Glauber dynamics of the Ising model with mixed couplings in a field on the anisotropic honeycomb lattice

Every site of the anisotropic honeycomb lattice (each site has 2 zigzag bonds and 1 vertical bond) has a spin + or −. A configuration's weight has a factor 4/3 per zigzag bond with equal spins, 1/4 per vertical bond with equal spins and 5 per +. At rate 1 each site is redrawn given the rest. Bound the generator's least nonzero decay rate Δ, for all large periodic systems whose sides are multiples of 6 cells.

All bounds and ranges are rounded outwards (lower limits down, upper ones up). The percentage width comes from the printed bounds.

Dobrushin's bound. A one-site difference between two coupled copies heals at rate 1. It spreads to a neighbour no faster than its influence, the total variation by which it changes that neighbour's law. So Δ ≥ 1 − Σ influence. Throughout, outside neighbours are treated as independent, even if shared or adjacent, which only adds cases. A site's law, as one neighbour (the partner) changes, with one row for each value of its odds:
other neighbours | odds +:− without the partner | P(+) if the partner is +, − | influence
zigzag bond:
zigzag +, vertical + | 5:3 | 20/29, 5/9 | 35/261
zigzag +, vertical − | 80:3 | 320/329, 20/21 | 20/987
zigzag −, vertical + | 15:16 | 5/9, 45/109 | 140/981
zigzag −, vertical − | 15:1 | 20/21, 45/49 | 5/147
vertical bond:
zigzag ++ | 80:9 | 20/29, 320/329 | 2700/9541
zigzag +− | 5:1 | 5/9, 20/21 | 25/63
zigzag −− | 45:16 | 45/109, 45/49 | 2700/5341
With the largest influences rounded up, 1 − (2·140/981 + 1·0.5056) gives Δ ≥ 0.208.

Pairs. Minus the generator is a sum H of projectors hₓ = 1 − (conditional average over site x), which commute unless adjacent, so H² ≥ H + Σ{h,h′} over bonds. Also {h,h′} ≥ −c(h + h′), with c the two sites' maximal correlation given the rest. The largest distinct values:
bond | their odds without each other | joint weights | c²
zigzag | 15:16, 15:16 | [[225,180], [180,256]] | 25200²/(405·436·405·436) = 19600/962361
vertical | 45:16, 45:16 | [[2025,2880], [2880,256]] | 7776000²/(4905·3136·4905·3136) = 0.2556
So the largest c on each bond equals the largest influence, and this gains nothing on Dobrushin.

The coefficient of h may depend on the other sites, which h leaves alone. An exact check shows {h,h′} + ah + a′h′ ≥ 0 with these a, listed by the site's odds without its partner, for partner +, −:
zigzag bond: 5:3 → 0.19, 0.07; 80:3 → 0.1, −0.03; 15:16 → 0.21, 0.1; 15:1 → 0.1, −0.01
vertical bond: 80:9 → 0.28, 0.47; 5:1 → 0.38, 0.6; 45:16 → 0.47, 0.69
Over its bonds, a site's a add up to 2·0.19 + 0.28 = 0.66 amid zigzag ++, vertical +; 2·0.1 + 0.47 = 0.67 amid zigzag ++, vertical −; 0.07 + 0.21 + 0.38 = 0.66 amid zigzag +−, vertical +; −0.03 + 0.1 + 0.6 = 0.67 amid zigzag +−, vertical −; 2·0.1 + 0.47 = 0.67 amid zigzag −−, vertical +; −2·0.01 + 0.69 = 0.67 amid zigzag −−, vertical −. The largest possible sum is 0.67, so Δ ≥ 0.33.

Clusters. A semidefinite program shares the products in H² among the bonds and the connected sets of k sites, so that each set's Σb{h,h′} + Σah is ≥ 0 for every boundary. Then Δ ≥ 1 − Σa, summed over the sets that contain a site.
k | shapes | boundary cases | Δ ≥ (each a constant) | Δ ≥ (each a depends on the neighbours) | unknowns in the latter | seconds
2 | 2 | 16 | 0.209 | 0.349 | 14 | 0.01
3 | 2 | 60 | 0.286 | 0.406 | 55 | 0.07
4 | 5 | 187 | 0.343 | 0.423 | 132 | 1
5 | 8 | 698 | 0.372 | 0.429 | 345 | 38
Without the positive products of non-neighbours, k = 5 gives 0.372.

Upper bound. Δ ≤ ⟨H²⟩/⟨H⟩ for any test function. Take Σεₓuₓ, with u = 1, −1 on +, − and ε changing sign across vertical bonds only. With dₓ = hₓuₓ, the ratio is 1 + 2Σ_bonds Re(ε*ε′)⟨dd′⟩/Σ_sites |ε|²⟨d²⟩. Each average lies between its extremes over all boundary conditions of a surrounding patch:
patch | ⟨d²⟩ | ⟨dd′⟩ zigzag | ⟨dd′⟩ vertical | Δ ≤
6 sites (0.01 s) | 0.51 to 0.778 | −0.0899 to −0.0413 | 0.196 to 0.272 | 0.642
10 sites (0.01 s) | 0.635 to 0.756 | −0.0874 to −0.0531 | 0.204 to 0.259 | 0.590
14 sites (0.02 s) | 0.663 to 0.752 | −0.0849 to −0.0657 | 0.227 to 0.244 | 0.524
20 sites (0.4 s) | 0.686 to 0.717 | −0.0807 to −0.0698 | 0.233 to 0.243 | 0.481
Per cell, the last is 1 + (−4·0.0698 − 2·0.233)/(2·0.717). So 0.429 ≤ Δ ≤ 0.481, a width of 11% of the upper bound.